The second gap of the optical superlattice 2 cos 2x − 1.5 cos 4x + 3 cos 6x

An atom on the infinite line has H = −d²/dx² + V with V = 2 cos 2x − 1.5 cos 4x + 3 cos 6x, of period π, in recoil units. Bound the gap between bands 2 and 3.

Bounds are rounded outwards (lower ones down, upper ones up). Percentages, and bounds on the gap for this V, come from the printed numbers.

V is even, so by Floquet theory gap n lies between the levels aₙ and bₙ that grow out of cos nx and sin nx. Here they are a₂ and b₂, of period π. Adding the amplitudes gives V ≥ v = −6.5.

a₂ is the second level among 1, cos 2x, cos 4x, …, where
V × 1 = 2 cos 2x − 1.5 cos 4x + 3 cos 6x
V cos 2x = 1 − 0.75 cos 2x + 2.5 cos 4x − 0.75 cos 6x + 1.5 cos 8x
V cos 4x = −0.75 + 2.5 cos 2x + cos 6x − 0.75 cos 8x + 1.5 cos 10x
Twice the mean of f(H − E)g, for f and g up to cos 4x, is the matrix

  [−2E, 2, −1.5]
  [2, 3.25 − E, 2.5]
  [−1.5, 2.5, 16 − E]

At E = 3.49 its pivots in Gaussian elimination (exact in sign) are −6.98, 0.333 and −0.0352. As two are negative, min–max gives a₂ < 3.49. On the omitted waves H − E ≥ q² + v − E, where q ≥ 6 is the wave number. So the Schur complement is at least the matrix minus Σ uuᵀ/(q² + v − E), with u each wave's column of couplings. For the lower bound take E = 3.449:

omitted | u | denominator
cos 6x | (3, −0.75, 1) | 36 − 6.5 − 3.449 = 26.051
cos 8x | (0, 1.5, −0.75) | 64 − 6.5 − 3.449 = 54.051
cos 10x | (0, 0, 1.5) | 100 − 6.5 − 3.449 = 90.051

The entries that change are
(1, 1): −6.898 − 9/26.051 ≈ −7.243476
(1, 2): 2 + 2.25/26.051 ≈ 2.086369
(1, 3): −1.5 − 3/26.051 ≈ −1.615159
(2, 2): −0.199 − 0.5625/26.051 − 2.25/54.051 ≈ −0.262220
(2, 3): 2.5 + 0.75/26.051 + 1.125/54.051 ≈ 2.549603
(3, 3): 12.551 − 1/26.051 − 0.5625/54.051 − 2.25/90.051 ≈ 12.477221

The pivots become −7.24, 0.339 and 0.0109. As only one is negative, a₂ ≥ 3.449.

b₂ is the lowest level among sin 2x, sin 4x, sin 6x, …, where
V sin 2x = 0.75 sin 2x − 0.5 sin 4x − 0.75 sin 6x + 1.5 sin 8x
V sin 4x = −0.5 sin 2x + sin 6x − 0.75 sin 8x + 1.5 sin 10x
V sin 6x = −0.75 sin 2x + sin 4x + sin 8x − 0.75 sin 10x + 1.5 sin 12x
Up to sin 6x the matrix is

  [4.75 − E, −0.5, −0.75]
  [−0.5, 16 − E, 1]
  [−0.75, 1, 36 − E]

At E = 4.712 its pivots are 0.0380, 4.71 and −0.216. As one is negative, b₂ < 4.712. For the lower bound take E = 4.669:

omitted | u | denominator
sin 8x | (1.5, −0.75, 1) | 64 − 6.5 − 4.669 = 52.831
sin 10x | (0, 1.5, −0.75) | 100 − 6.5 − 4.669 = 88.831
sin 12x | (0, 0, 1.5) | 144 − 6.5 − 4.669 = 132.831

The entries that change are
(1, 1): 0.081 − 2.25/52.831 ≈ 0.038411
(1, 2): −0.5 + 1.125/52.831 ≈ −0.478706
(1, 3): −0.75 − 1.5/52.831 ≈ −0.778392
(2, 2): 11.331 − 0.5625/52.831 − 2.25/88.831 ≈ 11.295024
(2, 3): 1 + 0.75/52.831 + 1.125/88.831 ≈ 1.026861
(3, 3): 31.331 − 1/52.831 − 0.5625/88.831 − 2.25/132.831 ≈ 31.288801

The pivots become 0.0384, 5.33 and 1.40. As none is negative, b₂ ≥ 4.669.

So 1.179 ≤ b₂ − a₂ ≤ 1.263. With other numbers of waves in each sector:

waves | a₂ | b₂ | uncertainty/gap | time
2 | [3.20, 3.78] | [4.666, 4.728] | 53% | 8 ms
3 | [3.449, 3.490] | [4.669, 4.712] | 6.9% | 2 ms
4 | [3.449, 3.490] | [4.674416, 4.674451] | 3.4% | 2 ms
5 | [3.45341, 3.45408] | [4.674417, 4.674447] | 0.057% | 6 ms
6 | [3.453453, 3.453464] | [4.6744182, 4.6744261] | 0.0015% | 3 ms
7 | [3.4534532, 3.4534612] | [4.67441849, 4.67441850] | 0.00066% | 5 ms

The gap therefore lies in [1.22095729, 1.22096530].

Perturbatively, a₂ − b₂ is about twice the amplitude for scattering from wave number −2 to 2. Keeping only forward steps:
−2 → 0 → 2: 1×1/4 ≈ 0.250
−2 → 2: −0.75
Twice their sum is about −1.00, which is 0.819 times the true value.

Changing one amplitude:

amplitude of cos 6x | a₂ − b₂
−3 | [−0.530, −0.529]
0 | [−0.903, −0.902]
1.5 | [−1.08, −1.07]
3 | [−1.23, −1.22]
6 | [−1.42, −1.41]
9 | [−1.49, −1.48]